Frustrating spins 3/2 on a pair of edge-sharing tetrahedra

All 6 sites have spin s = 3/2. H = Σ J Sᵢ·Sⱼ over 11 bonds:
J = 3 on 1–3, 1–6, 2–4, 2–5
J = 1 on 1–2, 3–4, 5–6
J = x on 1–4, 1–5, 2–3, 2–6
As x rises from 0, bound the first point x* at which the ground state's total spin changes.

Bounds are rounded outwards (lower ones down, upper ones up), and the intercepts and slopes of the states' lines are rounded up. Percentages come from the printed bounds.

Write H = A + xB. For x ≤ 0, Lieb–Mattis applies to the sublattices {1,4,5} and {2,3,6}, of spins 3×3/2 = 9/2 and 3×3/2 = 9/2, so S = 0. Let E be the lowest energy with S = 0, and F that of the other 9 sectors. Certified diagonalization (<0.1 s) gives, at x = 0:
S | multiplets | energy ≥ | slope ⟨B⟩ ≤
0 | 34 | −42.856 | 8.253
1 | 90 | −41.703 | 7.726
2 | 120 | −39.332 | 6.633
3 | 120 | −35.531 | 4.960
The 6 sectors left out have energy ≥ −29.358.

Split B into solvable pieces, with S(…) summing spins:
  S₁·S(4,5) ≥ −(3/2)×(3 + 1) = −6; likewise S₂·S(3,6)
So B ≥ −2×6 = −12. By Weyl, F ≥ −41.703 − 12x while E's state at x = 0 gives E ≤ −42.855 + 8.253x, so x* ≥ 1.152/20.253 ≥ 0.0568.

E and F are concave, so they lie above their chords and below their states' lines ⟨A⟩ + x⟨B⟩. The spin holds while one of E's lines is under F's chords, and has changed once one of F's lines is under E's chords. A coarse scan first finds the spin changed at x = 1, so start there.
x = 1: E ≥ −35.302 with line −41.558 + 6.257x, and F ≥ −37.245 (S = 3) with line −29.941 − 7.302x.
  −42.855 + 8.253x minus F's chord is −1.152 at 0 and 2.643 at 1, so x* ≥ 1×1.152/3.795 ≥ 0.30.
  −29.941 − 7.302x minus E's chord is 12.915 at 0 and −1.941 at 1, so x* ≤ 1×12.915/14.856 ≤ 0.87.
x = 0.5: E ≥ −38.85 with line −42.696 + 7.693x, and F ≥ −38.136 (S = 1) with line −41.283 + 6.298x.
  [0, 0.5] is safe: at worst, at 0.5, −38.849 < −38.136.
  −42.696 + 7.693x minus F's chord is −0.7135 at 0.5 and 2.242 at 1, so x* ≥ 0.5 + 0.5×0.7135/2.9555 ≥ 0.62.
x = 0.7: E ≥ −37.35 with line −42.448 + 7.285x, and F ≥ −36.984 (S = 1) with line −40.584 + 5.146x.
  [0.5, 0.7] is safe: at worst, at 0.7, −37.348 < −36.984.
  −42.448 + 7.285x minus F's chord is −0.3645 at 0.7 and 2.082 at 1, so x* ≥ 0.7 + 0.3×0.3645/2.4465 ≥ 0.74.
x = 0.8: E ≥ −36.634 with line −42.242 + 7.011x, and F ≥ −36.506 (S = 1) with line −40.013 + 4.386x.
  [0.7, 0.8] is safe: at worst, at 0.8, −36.633 < −36.506.
  −42.242 + 7.011x minus F's chord is −0.1272 at 0.8 and 2.014 at 1, so x* ≥ 0.8 + 0.2×0.1272/2.1412 ≥ 0.811.
  −40.013 + 4.386x minus E's chord is 0.1298 at 0.8 and −0.325 at 1, so x* ≤ 0.8 + 0.2×0.1298/0.4548 ≤ 0.858.
x = 0.88: E ≥ −36.0834 with line −42.02 + 6.7464x, and F ≥ −36.4099 (S = 3) with line −30.6302 − 6.5677x.
  −42.242 + 7.011x minus F's chord is −0.1272 at 0.8 and 0.33758 at 0.88, so x* ≥ 0.8 + 0.08×0.1272/0.46478 ≥ 0.821.
  −40.013 + 4.386x minus E's chord is 0.1298 at 0.8 and −0.06992 at 0.88, so x* ≤ 0.8 + 0.08×0.1298/0.19972 ≤ 0.852.
x = 0.84: E ≥ −36.356 with line −42.1384 + 6.884x, and F ≥ −36.3368 (S = 1) with line −39.7366 + 4.0475x.
  [0.8, 0.84] is safe: at worst, at 0.84, −36.355 < −36.337.
  −42.1384 + 6.884x minus F's chord is −0.01904 at 0.84 and 0.32942 at 0.88, so x* ≥ 0.84 + 0.04×0.01904/0.34846 ≥ 0.8421.
  −39.7366 + 4.0475x minus E's chord is 0.0193 at 0.84 and −0.0914 at 0.88, so x* ≤ 0.84 + 0.04×0.0193/0.1107 ≤ 0.8470.
x = 0.85: E ≥ −36.2874 with line −42.1102 + 6.8506x, and F ≥ −36.2968 (S = 1) with line −39.6627 + 3.96x.
  −42.1102 + 6.8506x minus F's chord is −0.018896 at 0.84 and 0.00961 at 0.85, so x* ≥ 0.84 + 0.01×0.018896/0.028506 ≥ 0.8466.
  −39.6627 + 3.96x minus E's chord is 0.0197 at 0.84 and −0.0093 at 0.85, so x* ≤ 0.84 + 0.01×0.0197/0.029 ≤ 0.8468.

So 0.8466 ≤ x* ≤ 0.8468. The width is 0.024% of the lower end, and Weyl's bound reached 6.7% of that end. To first order in x, S = 2 would cross at (−39.332 + 42.856)/(8.253 − 6.633) ≈ 2.18. Classical spins start to cant near 0.733. Further diagonalization finds a ground state with S = 1 at x = 0.849; S = 3 at x = 1, 1.5, 2, 3, 5 and 10.